Confining the equilibrium size of ¹Σ⁺ in two electrons on charges 3/2, 1/2 and 1 (line)

Two electrons move in the continuum around fixed point charges: X(1), X(2) and X(3) lie on a line in that order, with spacing R. In atomic units Ĥ = h₁ + h₂ + 1/r₁₂ + C/R, with h = −∇²/2 − (3/2)/r_X(1) − (1/2)/r_X(2) − 1/r_X(3). Here C/R is the centres' exact repulsion, so C is (1/2)/1 + (3/4)/1 + (3/2)/2 = 2. The point group is C∞v, of whose rotations about the z axis only multiples of 45° are used to sort the states. E(R) is the lowest level in ¹Σ⁺ (totally symmetric). Where is its minimum, with the shape held fixed?

Bounds are rounded outwards (lower ones down, upper ones up), and each chord's constant term comes from its rounded slope. Gaps and the percentage come from the printed numbers, and the gaps are rounded up.

At each size, h is replaced by certified lower bounds on its levels, and 1/r₁₂ by the smaller (Q r₁₂ Q)⁻¹ on a set Q of orbital pairs. That is Bazley's lower bound on E, and it also gives a ρ below the next level. A normalized ψ of K correlated Gaussians gives the upper bound λ, with residual r = (Ĥ − λ)ψ. For a shift c that makes Ĥ + c positive, (Ĥ − E)(Ĥ − ρ)/(Ĥ + c) ≥ 0. This weighted form of Temple's inequality puts E within the gap μ(ρ + c)/(ρ − λ) of λ, for a certified μ ≥ ⟨r|(Ĥ + c)⁻¹|r⟩, rounded up far enough to cover the rounding of λ. An uncertified scan with a small basis locates the well and guides the choice of sizes. At R = 1.42, where ρ = −1.242 and c = 5.992:

K | λ | weighted gap
8 | −1.596 | 0.0376·4.75/0.354 ≤ 0.505
16 | −1.610 | 0.0103·4.75/0.368 ≤ 0.133
32 | −1.6140 | 0.00197·4.75/0.3720 ≤ 0.0252
64 | −1.61475 | 0.000233·4.75/0.37275 ≤ 0.00297
128 | −1.614842 | 1.87×10⁻⁵·4.75/0.372842 ≤ 0.000239
256 | −1.6148487 | 1.73×10⁻⁶·4.75/0.3728487 ≤ 0.0000221

The well's lowest upper bound is U = −1.6148487, at R = 1.42. Other sizes, each with its own c, can do with fewer Gaussians where they lie well above that:

R | Bazley | ρ | K | λ | weighted gap | best lower bound L | seconds
0.35 | 0.2321 | 1.832 | 8 | 0.301 | 0.0350·7.518/1.531 ≤ 0.172 | 0.2321 | 4.7
0.75 | −1.4415 | −0.483 | 32 | −1.39688 | 0.00148·5.451/0.91388 ≤ 0.00883 | −1.40571 | 5.0
1.1 | −1.6234 | −1.017 | 64 | −1.59055 | 0.000209·4.765/0.57355 ≤ 0.00174 | −1.59229 | 5.3
1.27 | −1.6408 | −1.154 | 128 | −1.610866 | 1.77×10⁻⁵·4.672/0.456866 ≤ 0.000182 | −1.611048 | 10
1.35 | −1.6424 | −1.205 | 256 | −1.6140901 | 1.73×10⁻⁶·4.714/0.4090901 ≤ 0.0000200 | −1.6141101 | 34
1.386 | −1.6422 | −1.224 | 256 | −1.6146814 | 1.96×10⁻⁶·4.733/0.3906814 ≤ 0.0000238 | −1.6147052 | 34
1.402 | −1.6416 | −1.233 | 256 | −1.6148039 | 1.79×10⁻⁶·4.741/0.3818039 ≤ 0.0000223 | −1.6148262 | 29
1.42 | −1.6412 | −1.242 | 256 | −1.6148487 | 1.73×10⁻⁶·4.75/0.3728487 ≤ 0.0000221 | −1.6148708 | 31
1.437 | −1.6408 | −1.251 | 256 | −1.6148069 | 1.79×10⁻⁶·4.758/0.3638069 ≤ 0.0000235 | −1.6148304 | 32
1.451 | −1.6409 | −1.258 | 256 | −1.6147157 | 1.74×10⁻⁶·4.764/0.3567157 ≤ 0.0000233 | −1.6147390 | 31
1.485 | −1.6409 | −1.275 | 256 | −1.6143001 | 1.89×10⁻⁶·4.779/0.3393001 ≤ 0.0000267 | −1.6143268 | 33
1.56 | −1.6351 | −1.301 | 256 | −1.6125762 | 2.01×10⁻⁶·4.617/0.3115762 ≤ 0.0000298 | −1.6126060 | 29
1.72 | −1.6283 | −1.358 | 128 | −1.606460 | 1.87×10⁻⁵·4.68/0.248460 ≤ 0.000353 | −1.606813 | 10
2.05 | −1.6084 | −1.434 | 128 | −1.590346 | 1.93×10⁻⁵·4.791/0.156346 ≤ 0.000592 | −1.590938 | 11
2.7 | −1.5784 | −1.502 | 128 | −1.56709 | 1.60×10⁻⁵·4.758/0.06509 ≤ 0.00117 | −1.56826 | 10
2.9 | −1.5730 | −1.512 | 128 | −1.56417 | 1.45×10⁻⁵·4.799/0.05217 ≤ 0.00134 | −1.56551 | 14
3.15 | −1.5685 | −1.517 | 256 | −1.562985 | 1.07×10⁻⁶·4.849/0.045985 ≤ 0.000113 | −1.563098 | 30
3.4 | −1.5671 | −1.521 | 16 | −1.5609 | 0.00516·4.891/0.0399 ≤ 0.6326 | −1.5671 | 4.3
3.6 | −1.5703 | −1.523 | 32 | −1.5645 | 0.000722·4.922/0.0415 ≤ 0.0857 | −1.5703 | 5.1
4.8 | −1.5800 | −1.522 | 32 | −1.5753 | 0.000229·5.062/0.0533 ≤ 0.0218 | −1.5800 | 5.3

Scaling lengths by R turns R²Ĥ into a kinetic energy plus R times a fixed potential, so R²E is concave and lies above its chords. Between sizes a and b, R²(E − U) is therefore at least its own chord less |U|(R − a)(b − R). Give each size with L > U the reach w = R√((L − U)/|U|), rounded down. By Cauchy–Schwarz, E stays above U between two sizes whose reaches add up to more than the step between them:

R | L − U | w | w + next w, against the step
0.35 | 1.8469487 | 0.374 | 0.643 > 0.4
0.75 | 0.2091387 | 0.269 | 0.399 > 0.35
1.1 | 0.0225587 | 0.13 | 0.1916 > 0.17
1.27 | 0.0038007 | 0.0616 | 0.0904 > 0.08
1.35 | 0.0007386 | 0.0288 | 0.0418 > 0.036
1.386 | 0.0001435 | 0.013 | 0.01823 > 0.016
1.402 | 0.0000225 | 0.00523 | —
1.42 | −0.0000221 | no reach | —
1.437 | 0.0000183 | 0.00483 | 0.01673 > 0.014
1.451 | 0.0001097 | 0.0119 | 0.0385 > 0.034
1.485 | 0.0005219 | 0.0266 | 0.0847 > 0.075
1.56 | 0.0022427 | 0.0581 | 0.1791 > 0.16
1.72 | 0.0080357 | 0.121 | 0.37 > 0.33
2.05 | 0.0239107 | 0.249 | 0.707 > 0.65
2.7 | 0.0465887 | 0.458 | 0.964 > 0.2
2.9 | 0.0493387 | 0.506 | 1.069 > 0.25
3.15 | 0.0517507 | 0.563 | 1.147 > 0.25
3.4 | 0.0477487 | 0.584 | 1.181 > 0.2
3.6 | 0.0445487 | 0.597 | 1.302 > 1.2
4.8 | 0.0348487 | 0.705 | —

For small R, uniting the centres and dropping the electrons' repulsion (1s², charge 3) gives E ≥ −9 + 2/R, which is at least 1.00 up to R = 0.2. Its reach there is 0.254, and 0.628 > 0.15 joins it to R = 0.35. Over R ≤ 4.8, then, E is lowest between R = 1.402 and 1.437 (±1.2%), which proves a local minimum. The chords there, rounded down to R²E ≥ 3.2218653 − 4.5620358R and 3.2882401 − 4.6087786R, keep E above −1.614917 and −1.614910, so that minimum is in [−1.614917, −1.6148487]. E is at least −1.563098 at R = 3.15 and down to −1.5753 or less at 4.8, so a barrier separates the well from the latter size. Scaling a trial function of kinetic energy T from its own size a gives E(R) ≤ T(a/R)² + (λ − T)(a/R). That is weakest between R = 3.6 and 4.8, where T = 1.5928 and 1.6161, and keeps E below −1.536 all the way. So the barrier is between 0.0517507 and 0.078917 high. The minimum is at least 0.010083 above separated centres with one 1s electron on a charge 3/2 and one 1s electron on a charge 1 (−9/8 − 1/2 = −1.625). Bazley's bounds alone first exceed U at R = 0.75 and 2.05, going outwards.